Weighted clusters for the SU(4) Heisenberg model on a partly bond-decorated square-octagon lattice, J = (1, 1)

SU(4) spins, each with four colours, sit on the infinite square-octagon lattice with an extra site on each bond of one kind. Its 2D cell has eight sites (A1 to A4, B1 to B4), and A4(0,−1) is A4 shifted by (0,−1) cells. Each cell's ten bonds form two symmetry classes:
class 1, J₁ = 1: A1–B1, A1–B2, A2–B2, A2–B3, A3–B1, A3–B4, A4–B3, A4–B4 (making octagons)
class 2, J₂ = 1: A1–A4(0,−1), A2–A3(1,0) (original bonds, making dimers)
H = Σ J Pᵢⱼ counts each bond once. Pᵢⱼ swaps two sites' colours. Bound the ground-state energy per site, e.

Bounds are rounded outwards (lower ones down, upper ones up). Gaps and percentages come from the printed numbers.

Let p₁, p₂ be the means of ⟨P⟩ over each class. Then e = p₁ + 0.25 p₂. The contents of Young diagrams with at most four rows show p₁ ≥ −1 on a bond and p₂ ≥ −1 on a bond. Multiplying by 1 and 0.25 and summing gives e ≥ −1.2500.

Any state bounds e from above. These repeat a unit along the given cell vectors, perhaps with commuting or disjoint gates on top, so that interval arithmetic can evaluate them on the infinite lattice.
optimized unit | repeated by | e ≤
eight unentangled spins | (1,0) (0,1) | 10⁻⁶
one 8-site cluster | (1,0) (0,1) | −0.8026
two 8-site clusters joined by four 2-site gates | (1,1) (1,−1) | −0.8114

For Anderson's cluster bound, spread one cell's total couplings, 8 for p₁ and 2 for p₂, over the matching terms in a cluster, to make an operator W. Averaged over its symmetry copies, ⟨W⟩ = 8e in the ground state, so e ≥ λ/8 for its lowest eigenvalue λ. The weights can be tuned, and other terms added with weights that cancel over equivalent places, since neither changes that average. These are five of 36 clusters tried with tuned weights, each the best trade-off of bound and simplicity in its size range, except IV, picked as a weaker contrast:
I, a class-1 bond with its three neighbours: A1, B1, B2, A3, A4(0,−1)
II, a class-1 bond with its three neighbours and two further sites: A1, B1, B2, A3, A4(0,−1), A2, B4(0,−1)
III, A1 with its three neighbours and four further sites: A1, A4(0,−1), B1, B2, A2, A3, B3(0,−1), B4(0,−1)
IV, A1 with its three neighbours and four further sites: A1, A4(0,−1), B1, B2, A2, A3, A2(−1,0), A3(1,0)
V, a class-2 bond with its four neighbours and four further sites: A1, A4(0,−1), B1, B2, B3(0,−1), B4(0,−1), A2, A3, A2(0,−1), A3(0,−1)

The table has certified lower bounds on e, with the number of free weights in brackets. The gap is from a row's best bound to the best trial state's energy, relative to 1.1239, that state's depth below the infinite-temperature energy 0.3125.
cluster | sites | bonds by class | equal weights | tuned weights | added pair terms | added three-site terms | gap | seconds
I | 5 | 3+1 | −1.0834 | −1.0676 (2) | −1.0577 (3) | −1.0577 (4) | 22% | 0.2
II | 7 | 5+1 | −0.9933 | −0.9603 (4) | −0.9552 (9) | −0.9543 (20) | 13% | 0.8
III | 8 | 6+1 | −0.9791 | −0.9501 (2) | −0.9371 (4) | −0.9368 (10) | 11% | 1
IV | 8 | 4+3 | −1.0168 | −0.9925 (2) | −0.9739 (4) | −0.9724 (8) | 14% | 0.8
V | 10 | 8+1 | −0.9652 | −0.9354 (1) | none free | not run | 11% | 2
On V, tuned weights close 19% of the gap from −0.9652 and added pair terms none. The 7 sites of II beat the 8 of IV by 0.0181.

Number the sites of V from 1 to 10. Each row's terms share its weight evenly.
for | terms | equal weight | mean in a ground state of that W | tuned weight
p₁ | 1–3, 1–4, 2–5, 2–6 | 4 | −0.665 | 5.6
p₁ | 3–8, 4–7, 5–9, 6–10 | 4 | −0.941 | 2.4
p₂ | 1–2 | 2 | −0.649 | 2
Equal weights let p₁ be −0.941 on 3–8 but −0.665 on the equivalent 1–3. Tuning gives these two terms the weights 0.60 and 1.4, and both means become −0.814 in a mixture of the tuned W's lowest states. For the Young diagrams [3,3,2,2], [4,2,2,2], [3,3,3,1], [4,3,2,1], [4,4,1,1], W's lowest levels are −7.4831, −7.4666, −7.1663, −7.1280, −7.1081, and no other sector goes below the least of them. With these rounded weights, interval Cholesky factorization proves W ≥ −7.4832, so e ≥ −0.9354.

So −0.9354 ≤ e ≤ −0.8114, which is 0.8114 to 0.9354 below the unentangled state's 0. Diagonalizing 8 sites with periods (1,0) (0,1) gives an uncertified −0.8536.
uncertified mean | optimum of cluster V | best trial state | difference × coefficient in e
p₁ | −0.8139 | −0.8064 | 0.0075
p₂ | −0.4859 | −0.0204 | 0.1164
The last column adds up to 0.1239, which differs from cluster V's gap of 0.1240 owing to rounding.

Retuning cluster III, without added terms, at other values of J₂ gives these bounds, beside its uncertified means:
J₂ | e ≥ | p₁ | p₂
0.25 | −0.8939 | −0.89 | −0.02
0.5 | −0.9028 | −0.87 | −0.25
0.75 | −0.9228 | −0.85 | −0.38
1.25 | −0.9846 | −0.80 | −0.61
1.5 | −1.0253 | −0.76 | −0.70
2 | −1.1203 | −0.71 | −0.81
Used as a trial state at another J₂, the original ground state has energy e + (0.25 p₂)(J₂ − 1), which can't be below that row's bound. Since e ≤ −0.8114, J₂ = 0.25 gives p₂ ≤ (−0.8939 + 0.8114)/(−0.1875) ≤ 0.440.